Temple's bound or Lehmann's? 6 electrons in 6 orbitals of CCl⁺ at 3.50 Å

CCl⁺, with its nuclei 3.50 Å apart along z. We keep 6 electrons in 6 atom-centred combinations of RHF/cc-pVDZ orbitals, and freeze the other 16. They are 1 = s(C), 2 = p(C→Cl), 3 = p(Cl→C), 4 = py(Cl), 5 = px(C), 6 = py(C).
H = Σ h_pq E_pq + ½ Σ (pq|rs) (E_pq E_rs − δ_qr E_ps), where E_pq = a†_p↑ a_q↑ + a†_p↓ a_q↓. It is defined by these rounded integrals, in millihartree, with h_pq = h_qp and (pq|rs) = (qp|rs) = (rs|pq). Any others are small, and are set to zero.
h11 = −2754, h22 = −2413, h33 = −2087, h44 = −2069, h55 = −2405, h66 = −2406, h12 = −83, h13 = −2, h23 = 4
(11|11) = 602, (11|22) = 568, (11|33) = 156, (11|44) = 146, (11|55) = 582, (11|66) = 582, (22|22) = 588, (22|33) = 170, (22|44) = 157, (22|55) = 537, (22|66) = 537, (33|33) = 523, (33|44) = 477, (33|55) = 156, (33|66) = 156, (44|44) = 550, (44|55) = 147, (44|66) = 147, (55|55) = 610, (55|66) = 548, (66|66) = 610
(12|12) = 116, (15|15) = 120, (16|16) = 120, (25|25) = 31, (26|26) = 31, (34|34) = 30, (56|56) = 31
(11|12) = −17, (11|23) = −7, (22|12) = 16, (22|23) = −5, (33|12) = 23, (33|13) = −3, (33|23) = −5, (44|12) = 19, (44|13) = −3, (44|23) = −5, (55|23) = −6, (66|23) = −6
(12|13) = −3, (12|23) = 3, (15|25) = 5, (16|26) = 5

The aim is a narrow proved window on the lowest singlet level of one symmetry. The exact low levels and their states were computed first, by diagonalization. No proof relies on them, but they were used to pose the problem, and help to choose the symmetry, where to start, which bounds to try or keep and when to stop. A ket such as |202u0d⟩ is the normalized, spin-adapted configuration with those occupations n1, n2, …, where u and d are single electrons that raise and lower the running spin by ½ (Condon–Shortley phases, creators in orbital order). Numbers are shown rounded, so 0.00 need not be exactly zero, and bounds are rounded outwards. Any number whose inputs aren't all shown comes from unrounded values, and a list of the lowest or largest may stop within a tie.

Setting up
Every term of H conserves the parity of n4, of n5 and of n6. E₁ ≤ E₂ ≤ … are the levels of H on the 18 singlet configurations of 6 electrons with n4 odd, n5 even and n6 odd.
Measure energies from ⟨202u0d|H|202u0d⟩ = −9689. The mean field of |202u0d⟩, F_pq = h_pq + Σ_r n_r [(pq|rr) − ½(pr|rq)], has F11 = −1172, F22 = −374.5, F33 = −634, F44 = −431, F55 = −369.5, F66 = −598, F12 = −37.5, F13 = −8 and F23 = −23.
The lowest diagonal energies:
  |202u0d⟩ at 0
  ⟨2udu0d|H|2udu0d⟩ = F22 − F33 − (22|33) = −374.5 + 634 − 170 = 89.5 (p(Cl→C) → p(C→Cl))
  ⟨2uud0d|H|2uud0d⟩ = F22 − F33 − (22|33) + (26|26) + (34|34) = −374.5 + 634 − 170 + 31 + 30 = 150.5
  ⟨uu2d0d|H|uu2d0d⟩ = F22 − F11 − (11|22) + (16|16) + (26|26) = −374.5 + 1172 − 568 + 120 + 31 = 380.5 (s(C) → p(C→Cl))

A trial state for E₁
Let ψ be the normalized lowest state in a trial space of selected configurations, with the mean μ (an upper bound), the residual r = (H − μ)ψ and the variance σ² = |r|². Select |202u0d⟩. Then μ = 0.0 and σ² = 31800. Adding a configuration f, with residual r and Δ = H_ff − μ, should lower μ by the second-order gain √(Δ²/4 + r²) − Δ/2 ≈ r²/Δ. Each addition cancels its share of σ², but brings new residuals.
Candidates to add:
  |2udu0d⟩: r = −33, Δ = 89.5, gain 11, share 3%
  |ud2u0d⟩: r = −53, Δ = 461.5, gain 6.0, share 9%
  |022u0d⟩ (s(C)² → p(C→Cl)²): r = 116, Δ = 745, gain 18, share 42%
  |002u2d⟩ (s(C)² → px(C)²): r = 120, Δ = 729, gain 19, share 45%
Add |2udu0d⟩, |022u0d⟩ and |002u2d⟩, the best three of these for μ. Then μ = −42.68 and σ² = 3690. Choosing by share gives μ = −40.1, σ² = 979. If the first level is E and the second is at least β > μ, then ⟨(H − E)(H − β)⟩ ≥ 0 gives Temple's bound E ≥ μ − σ²/(β − μ), whose last term is the loss.

How many states to follow
The eigenvalues θ₁ ≤ θ₂ ≤ … of H in a trial space of selected configurations (Ritz values) bound the levels from above. Their unit vectors φ_k, with the largest coefficient positive, have residuals r_k = (H − θ_k)φ_k outside that space. Select |202u0d⟩, |2udu0d⟩, |2uud0d⟩, |022u0d⟩, |002u2d⟩, |0udu2d⟩, |0uud2d⟩ and |ud2u0d⟩. Their matrix's lower triangle:
  |202u0d⟩: 0
  |2udu0d⟩: −32.53, 89.5
  |2uud0d⟩: 0, −52.8, 150.5
  |022u0d⟩: 116, 4.2, 0, 745
  |002u2d⟩: 120, 0, 0, 31, 729
  |0udu2d⟩: 0, 120, 0, 0, −34, 841.5
  |0uud2d⟩: 0, 0, 120, 0, 0, −53, 902.5
  |ud2u0d⟩: −53, 14, 0, −6.4, 7.1, 0, 0, 461.5
The lowest Ritz values are −49.5, 47.9, 163.3 and 467.0, and |r₁|² = 249. As no β can pass θ₂, Temple's bound for φ₁ must lose at least 249/97 = 2.5. Lehmann's bound is Temple's for m states at once. If level m + 1 is at least β > θ_m, then levels 1 to m are at least the eigenvalues, in order, of the matrix L_kl = θ_k δ_kl − r_k·r_l/√((β − θ_k)(β − θ_l)).
Up to E₅, the exact levels have gaps of over 25 above E₁, E₂, E₃ and E₄. A proof was sought for each. To show Lehmann's bound, the gap above E₂ was picked, by comparing the results for two or more states. So follow two states.

A lower bound on E₃
A short sum of squares and the bootstrap with a penalty were tried first, without success. Gershgorin's theorem, with positive weights w, comes from a square (w_g c_f ± w_f c_g)² in the amplitudes of each two coupled configurations. Outside a chosen model space, it puts H above the diagonal matrix G_f = H_ff − R_f/w_f, with R_f = Σ |H_fg| w_g over the others outside. If the model space has m configurations, then by min-max level m + 1 is at least the lowest row G_f.
Take |202u0d⟩ and |2udu0d⟩ as the model space. Equal weights give:
  |2uud0d⟩: 150.5 − (120 to |0uud2d⟩ + 49.5 to |u2ud0d⟩ + 8 to |uu2d0d⟩ + 9.3 to 2 others) = −36.3
  |uu2d0d⟩: 380.5 − (77 to |ud2u0d⟩ + 24 to |u2ud0d⟩ + 8 to |2uud0d⟩ + 6.1 to |022u0d⟩) = 265
  |u0du2d⟩: 477 − (129.9 to |u0ud2d⟩ + 48.5 to |0udu2d⟩ + 31 to |u2du0d⟩ + 56 to 5 others) = 212
The other 13 rows are at least 225. So E₃ ≥ −37. No weights can lift every row above a configuration's second-order energy, the lowest root of t = H_ff − Σ H_fg²/(H_gg − t), since each neighbour g needs w_g ≥ |H_fg| w_f/(H_gg − t). The lowest root, for |2uud0d⟩, is t = 150.5 − 120²/(902.5 − t) − 49.5²/(591 − t) − 8²/(380.5 − t) − … = 126. The true limit for weights is 124 (computed), the lowest level outside the model space if every coupling is made negative. To reach a target t, start at w = 1 and keep raising each weight to the first whole number above R_f/(H_ff − t).
Take the target t = 120, which bisection finds to be the highest multiple of 10 that weights of up to 40 reach. One row falls short, needing 187/30.5 = 6.1 for |2uud0d⟩. The weights settle at 12 for |2uud0d⟩; 2 for |u2du0d⟩, |u2ud0d⟩ and |0uud2d⟩; 1 elsewhere. For example:
  |2uud0d⟩: 150.5 − (120·2 to |0uud2d⟩ + 49.5·2 to |u2ud0d⟩ + 22 to 3 others)/12 = 120
  |u2ud0d⟩: 591 − (49.5·12 to |2uud0d⟩ + 129.9·2 to |u2du0d⟩ + 65 to 3 others)/2 = 132
So E₃ ≥ 120.

Trial states for E₁
Select |202u0d⟩, |2udu0d⟩, |2uud0d⟩, |022u0d⟩, |002u2d⟩, |0udu2d⟩, |0uud2d⟩ and |ud2u0d⟩, and follow two states. Then θ = (−49.5, 47.9) and |r|² = (249, 2300). Here φ₁ = 0.93|202u0d⟩ + 0.28|2udu0d⟩ − 0.14|002u2d⟩ − 0.13|022u0d⟩ + …; φ₂ = 0.80|2udu0d⟩ + 0.50|2uud0d⟩ − 0.28|202u0d⟩ − 0.12|0udu2d⟩ + …. With β = 120, L11 = −49.47 − 249/169.5 = −50.94, L22 = 47.92 − 2304.4/72.08 = 15.95 and L12 = −722/√(169.5·72.08) = −6.53. Its eigenvalues give E₁ ≥ −51.58 and E₂ ≥ 16.5. From here, aim for a window of at most 1 on E₁.
Large residuals:
  |220u0d⟩: H_ff = 950, r₁ = −9.2, r₂ = −0.80·33 = −26
  |u2ud0d⟩: H_ff = 591, r₁ = 2.9, r₂ = 0.50·49.5 − 0.80·4.3 + 0.078·5 = 22
  |u2du0d⟩: H_ff = 441, r₁ = 12, r₂ = 0.80·44.5 − 0.50·4.3 + 0.28·4.2 − 0.063·18 + … = 34
  |u0du2d⟩: H_ff = 477, r₁ = 0.044·48.5 + 0.14·11.3 − 0.28·5 + 0.013·4.3 = 2.4, r₂ = 1.9
This step's goal is to bring the window on E₁ below 0.92. Steps of one configuration were tried first, but the best falls short of that. Add |220u0d⟩ and |u2du0d⟩, the best two of these for the window on E₁. Then θ = (−49.867, 44.344) and |r|² = (50.9, 1070). With β = 120, L11 = −49.8667 − 50.9/170 = −50.166, L22 = 44.344 − 1070/75.7 = 30.2 and L12 = −221/√(170·75.7) = −1.95. Its eigenvalues give E₁ ≥ −50.214 and E₂ ≥ 30.2.

Result
Here φ₁ = 0.93|202u0d⟩ + 0.29|2udu0d⟩ − 0.14|002u2d⟩ − 0.13|022u0d⟩ + …; φ₂ = 0.80|2udu0d⟩ + 0.48|2uud0d⟩ − 0.29|202u0d⟩ − 0.12|0udu2d⟩ + ….
So E₁ lies in [−50.214, −49.866], a window of 0.348. Also E₂ lies in [30.2, 44.344]. Diagonalization gives E₁ = −49.947, E₂ = 42.2 and E₃ = 157 (computed). Even with the exact E₂ as β, Temple's bound for φ₁ would lose 50.9/92 = 0.55.

A second case: 7 electrons in a doublet, with the same Hamiltonian

The aim is a narrow proved window on the lowest doublet level of one symmetry. Again the exact levels and states were used to pose the problem, and help to choose the symmetry, where to start, which bounds to try or keep and when to stop.

Setting up
Every term of H conserves the parity of n4, of n5 and of n6. E₁ ≤ E₂ ≤ … are the levels of H on the 28 doublet configurations of 7 electrons with n4 even, n5 even and n6 odd.
Measure energies from ⟨2ud20u|H|2ud20u⟩ = −10060.5. The mean field of |2ud20u⟩ has F11 = −672, F22 = −93.5, F33 = −263.5, F44 = −461, F55 = 143, F66 = −85.5, F12 = −33.5, F13 = −11 and F23 = −28.
The lowest diagonal energies:
  |2ud20u⟩ at 0
  ⟨2uu20d|H|2uu20d⟩ = (26|26) = 31
  ⟨20220u|H|20220u⟩ = F33 − F22 + ½(22|22) + ½(33|33) − (22|33) = −263.5 + 93.5 + ½·588 + ½·523 − 170 = 215.5 (p(C→Cl) → p(Cl→C))
  ⟨u2d20u|H|u2d20u⟩ = F22 − F11 + ½(22|22) − (11|22) + ½(12|12) = −93.5 + 672 + ½·588 − 568 + ½·116 = 362.5 (s(C) → p(C→Cl))
  |u0d22u⟩ at 378.5

A trial state for E₁
Select |2ud20u⟩. Then μ = 0.0 and σ² = 19300.
Candidates to add:
  |22020u⟩ (p(Cl→C) → p(C→Cl)): r = −39.6, Δ = 555.5, gain 2.8, share 8%
  |2uu20d⟩: r = 26.8, Δ = 31, gain 15.5, share 4%
  |20220u⟩: r = −39.6, Δ = 215.5, gain 7.0, share 8%
  |0ud22u⟩ (s(C)² → px(C)²): r = 120, Δ = 754, gain 19, share 75%
Add |2uu20d⟩, |20220u⟩ and |0ud22u⟩, the best three of these for μ. Then μ = −35.36 and σ² = 5230. Choosing by share gives μ = −27.6, σ² = 2790.

How many states to follow
Select |2ud20u⟩, |2uu20d⟩, |20220u⟩, |u2d20u⟩, |0ud22u⟩, |00222u⟩, |02220u⟩ and |0uu22d⟩. Their matrix's lower triangle:
  |2ud20u⟩: 0
  |2uu20d⟩: 26.8, 31
  |20220u⟩: −39.6, 0, 215.5
  |u2d20u⟩: 25.5, 4.3, −4.2, 362.5
  |0ud22u⟩: 120, 0, 0, −5, 754
  |00222u⟩: 0, 0, 120, 0, −41, 946.5
  |02220u⟩: 4.2, 0, 116, −20, 0, 31, 982.5
  |0uu22d⟩: 0, 120, 0, 0, 26.8, 0, 0, 785
The lowest Ritz values are −40.7, 24.9, 188.8, 363.8 and 750.8, and |r₁|² = 1500. As no β can pass θ₂, Temple's bound for φ₁ must lose at least 1500/66 = 22.
Up to E₅, the exact levels have gaps of over 25 above E₁, E₂, E₃ and E₄. A proof was sought for each. To show Lehmann's bound, the gap above E₃ was picked, by comparing the results for two or more states. So follow three states.

A lower bound on E₄
The bootstrap with a penalty was tried first, without success.
Take |2ud20u⟩, |2uu20d⟩ and |20220u⟩ as the model space. Equal weights give:
  |u2d20u⟩: 362.5 − (104 to |u2u20d⟩ + 31 to |u0d22u⟩ + 23 to |ud220u⟩ + 40.4 to 3 others) = 164
  |u0d22u⟩: 378.5 − (103.9 to |u0u22d⟩ + 34 to |ud022u⟩ + 31 to |u2d20u⟩ + 65 to 5 others) = 144.6
The other 23 rows are at least 306. So E₄ ≥ 144. The lowest root, for |u2d20u⟩, is t = 362.5 − 104²/(482.5 − t) − 31²/(378.5 − t) − 23²/(688 − t) − … = 292. The true limit for weights is 274 (computed).
Take the target t = 260, which bisection finds to be the highest multiple of 10 that weights of up to 20 reach. Two rows fall short, needing 198/102.5 = 1.9 for |u2d20u⟩ and 234/118.5 = 2.0 for |u0d22u⟩. The weights settle at 7 for |u2d20u⟩ and |u0d22u⟩; 4 for |u2u20d⟩ and |u0u22d⟩; 2 for |22020u⟩ and |20022u⟩; 1 elsewhere. For example:
  |u2d20u⟩: 362.5 − (104·4 to |u2u20d⟩ + 31·7 to |u0d22u⟩ + 79 to 4 others)/7 = 261
  |u0d22u⟩: 378.5 − (104·4 to |u0u22d⟩ + 31·7 to |u2d20u⟩ + 110 to 6 others)/7 = 272
So E₄ ≥ 260.

Trial states for E₁
Select |2ud20u⟩, |2uu20d⟩, |20220u⟩, |u2d20u⟩, |0ud22u⟩, |00222u⟩, |02220u⟩ and |0uu22d⟩, and follow three states. Then θ = (−40.7, 24.9, 188.8) and |r|² = (1500, 1020, 1080). Here φ₁ = 0.87|2ud20u⟩ − 0.44|2uu20d⟩ + 0.15|20220u⟩ − 0.14|0ud22u⟩ + …; φ₂ = 0.89|2uu20d⟩ + 0.42|2ud20u⟩ − 0.14|0uu22d⟩ + 0.11|20220u⟩ + …; φ₃ = 0.96|20220u⟩ − 0.19|2ud20u⟩ − 0.15|00222u⟩ − 0.13|02220u⟩ + …. With β = 260, L11 = −40.7 − 1500/301 = −45.7, L22 = 24.9 − 1020/235 = 20.6, L33 = 188.79 − 1078/71.2 = 173.65, L12 = −164/√(301·235) = −0.62, L13 = 576/√(301·71.2) = 3.9 and L23 = 89.0/√(235·71.2) = 0.69. Its eigenvalues give E₁ ≥ −45.8, E₂ ≥ 20.6 and E₃ ≥ 173.7. From here, aim for a window of at most 1 on E₁.
Large residuals:
  |22020u⟩: H_ff = 555.5, r₁ = −0.87·40 + 0.052·16 = −34, r₂ = −16, r₃ = 6.8
  |u2u20d⟩: H_ff = 482.5, r₁ = −15, r₂ = 0.89·30.5 − 0.044·104 + 0.42·4.3 + 0.14·5 = 25, r₃ = 2.2
  |ud220u⟩: H_ff = 688, r₁ = 9.0, r₂ = 3.0, r₃ = −0.961·26 − 0.19·17 − 0.13·21 − 0.15·7.1 + … = −31
  |02022u⟩: H_ff = 1332.5, r₁ = 0.1354·41 = 5.55, r₂ = 2.7, r₃ = −1.2
This step's goal is to bring the window on E₁ below 0.92. Steps of one configuration were tried first, but the best falls short of that. Add |22020u⟩ and |u2u20d⟩, the best two of these for the window on E₁. Then θ = (−43.08, 22.98, 188.65) and |r|² = (262, 216, 1030). With β = 260, L11 = −43.085 − 262/303 = −43.95, L22 = 22.98 − 216/237 = 22.07, L33 = 188.654 − 1035/71.35 = 174.15, L12 = −55.3/√(303·237) = −0.21, L13 = 355/√(303·71.35) = 2.4 and L23 = 53.1/√(237·71.35) = 0.41. Its eigenvalues give E₁ ≥ −43.98, E₂ ≥ 22.06 and E₃ ≥ 174.1. Choosing by |r₃| gives θ = (−42.76, 24.46, 186.714), |r|² = (381, 811, 25.4), E₁ ≥ −44.05.

Result
The states that were shown but not kept give E₃ ≤ 186.72. Here φ₁ = 0.87|2ud20u⟩ − 0.43|2uu20d⟩ + 0.15|20220u⟩ − 0.13|0ud22u⟩ + …; φ₂ = 0.89|2uu20d⟩ + 0.42|2ud20u⟩ − 0.14|0uu22d⟩ + 0.10|20220u⟩ + …; φ₃ = 0.96|20220u⟩ − 0.18|2ud20u⟩ − 0.15|00222u⟩ − 0.13|02220u⟩ + ….
So E₁ lies in [−43.98, −43.08], a window of 0.9. Also E₂ lies in [22.06, 22.98] and E₃ lies in [174.1, 186.72]. Diagonalization gives E₁ = −43.34, E₂ = 22.63, E₃ = 186.6 and E₄ = 276 (computed). Even with the exact E₂ as β, Temple's bound for φ₁ would lose 262/66 = 4.0.